Handy–Bessis bounds for a superconducting island with Josephson energy −15 cos φ − 2.4 cos 2φ

A superconducting island has H = 4n² + V in units of its charging energy e²/2C, with V = −15 cos φ − 2.4 cos 2φ. The phase φ has period 2π, and n = −i d/dφ counts Cooper pairs, with no cut-off. V has a local minimum of −17.4 at φ = 0; a local maximum of 12.6 at φ = π. Bound the lowest level, E₀.

Bounds, including derived ones, are rounded outwards (lower ones down, upper ones up). Widths come from the printed numbers.

The lowest state has no node, so cₜ = ∫ψ cos tφ dφ are the moments of a positive measure. For a test function h, (H − E)h = R with
  R = −4h″ + (−15 cos φ − 2.4 cos 2φ − E)h.
At E = E₀, ∫Rψ dφ = 0. Taking h = cos tφ gives
  −1.2cₜ₊₂ − 7.5cₜ₊₁ + [4t² − E]cₜ − 7.5cₜ₋₁ − 1.2cₜ₋₂ = 0
With c₀ = 1, in terms of E and c₁,
  c₂ = (−5E − 75c₁)/12
  c₃ = (−300 + 125E + 1987c₁ − 40Ec₁)/48
  c₄ = (21924 − 12575E + 200E² − 200625c₁ + 6000Ec₁)/576
  c₅ = (−980100 + 512375E − 10000E² + 7964601c₁ − 287080Ec₁ + 1600E²c₁)/2304
  c₆ = (130712940 − 71935565E + 1765000E² − 8000E³ − 1117925475c₁ + 45060000Ec₁ − 360000E²c₁)/27648

Their Toeplitz matrix must be positive. Where that fails, some h has R > 0, which the integral above forbids at E₀. At E = −13,
  h = 2.4 + cos 2φ
  h″ = −4 cos 2φ
  R = 30 − 43.5 cos φ + 23.24 cos 2φ − 7.5 cos 3φ − 1.2 cos 4φ
R is positive, with minimum 1.0 at φ = 0. As h > 0 too, the local energy E + R/h exceeds E, and E₀ > −13 (Barta).
At E = −11.05,
  h = 39.4 + 50 cos φ + 20 cos 2φ + 4 cos 3φ + cos 4φ
  h″ = −50 cos φ − 80 cos 2φ − 36 cos 3φ − 16 cos 4φ
  R = 36.37 − 53.3 cos φ + 40.24 cos 2φ − 29.3 cos 3φ + 21.05 cos 4φ − 12.3 cos 5φ − 1.2 cos 6φ
R is positive, with minimum 0.99 at φ ≈ ±1.07. Also h > 0, so E₀ > −11.05.
At E = −7,
  h = −0.4 − 2 cos φ − cos 2φ
  h″ = 2 cos φ + 4 cos 2φ
  R = 13.4 − 6.1 cos φ − 7.04 cos 2φ + 9.9 cos 3φ + 1.2 cos 4φ
R is positive, with minimum 0.85 at φ ≈ ±0.815. Here h changes sign at φ ≈ ±1.33. Kept only where h < 0, so that hR < 0, the test function is a trial state of energy below E, so E₀ < −7.
At E = −10.8,
  h = −33.4 − 50 cos φ − 18 cos 2φ − 4 cos 3φ − cos 4φ
  h″ = 50 cos φ + 72 cos 2φ + 36 cos 3φ + 16 cos 4φ
  R = 35.88 − 39.2 cos φ + 3.96 cos 2φ + 15.3 cos 3φ − 23.2 cos 4φ + 12.3 cos 5φ + 1.2 cos 6φ
R is positive, with minimum 2.7 at φ ≈ ±0.410. Here h changes sign at φ ≈ ±2.34, so E₀ < −10.8.
The table has the best bounds found as more moments are used, each with an exactly checked h. Diagonalization guides the search for E. The interval's width is relative to the first excitation energy, E₁ − E₀ ≈ 11.7.

moments up to | largest parity block | E₀ | width | seconds
harmonic 2 | 2 | [−17.5, 12.7] | 2.6 | 0.02
harmonic 4 | 3 | [−12.4, −7.8] | 0.39 | 0.02
harmonic 6 | 4 | [−11.03, −10.85] | 0.015 | 0.02
harmonic 8 | 5 | [−10.9467, −10.9440] | 2.3×10⁻⁴ | 0.02
harmonic 10 | 6 | [−10.945388, −10.945366] | 1.9×10⁻⁶ | 0.03
harmonic 12 | 7 | [−10.9453774, −10.9453772] | 1.7×10⁻⁸ | 0.04

E₀ is concave in the coefficient of cos φ in V, with slope ⟨cos φ⟩. The same method gives E₀ ≥ −11.790897 at −16 and E₀ ≥ −10.104138 at −14. The chords to E₀ ≤ −10.9453772 at −15 put ⟨cos φ⟩ in [0.8412, 0.8456], and diagonalization gives 0.8434.

Let E* be the lowest level for V = −7.5 cos φ − 2.4 cos 2φ. With test functions h,
  R = −4h″ + (−7.5 cos φ − 2.4 cos 2φ − E)h
  −1.2cₜ₊₂ − 3.75cₜ₊₁ + [4t² − E]cₜ − 3.75cₜ₋₁ − 1.2cₜ₋₂ = 0
  c₂ = (−10E − 75c₁)/24
  c₃ = (−600 + 250E + 2323c₁ − 160Ec₁)/192
  c₄ = (40392 − 44350E + 1600E² − 380625c₁ + 24000Ec₁)/4608
At E = −4.85,
  h = 83.4 + 93 cos φ + 28 cos 2φ + 5 cos 3φ + cos 4φ
  h″ = −93 cos φ − 112 cos 2φ − 45 cos 3φ − 16 cos 4φ
  R = 22.14 − 25.05 cos φ + 14.94 cos 2φ − 16.1 cos 3φ + 16.5 cos 4φ − 9.75 cos 5φ − 1.2 cos 6φ
R is positive, with minimum 1.5 at φ = 0. Also h > 0, so E* > −4.85.
At E = −4.7,
  h = −87 − 106 cos φ − 30 cos 2φ − 6 cos 3φ − cos 4φ
  h″ = 106 cos φ + 120 cos 2φ + 54 cos 3φ + 16 cos 4φ
  R = 24.6 − 22.8 cos φ + 9 cos 2φ − 0.75 cos 3φ − 10.2 cos 4φ + 10.95 cos 5φ + 1.2 cos 6φ
R is positive, with minimum 2.2 at φ ≈ ±1.68. Here h < 0, so the local energy E + R/h is below E, and E* < −4.7.
Moments up to harmonic 12 put E* in [−4.7827300, −4.7827299], and E* − E₀ in [6.1626472, 6.1626475].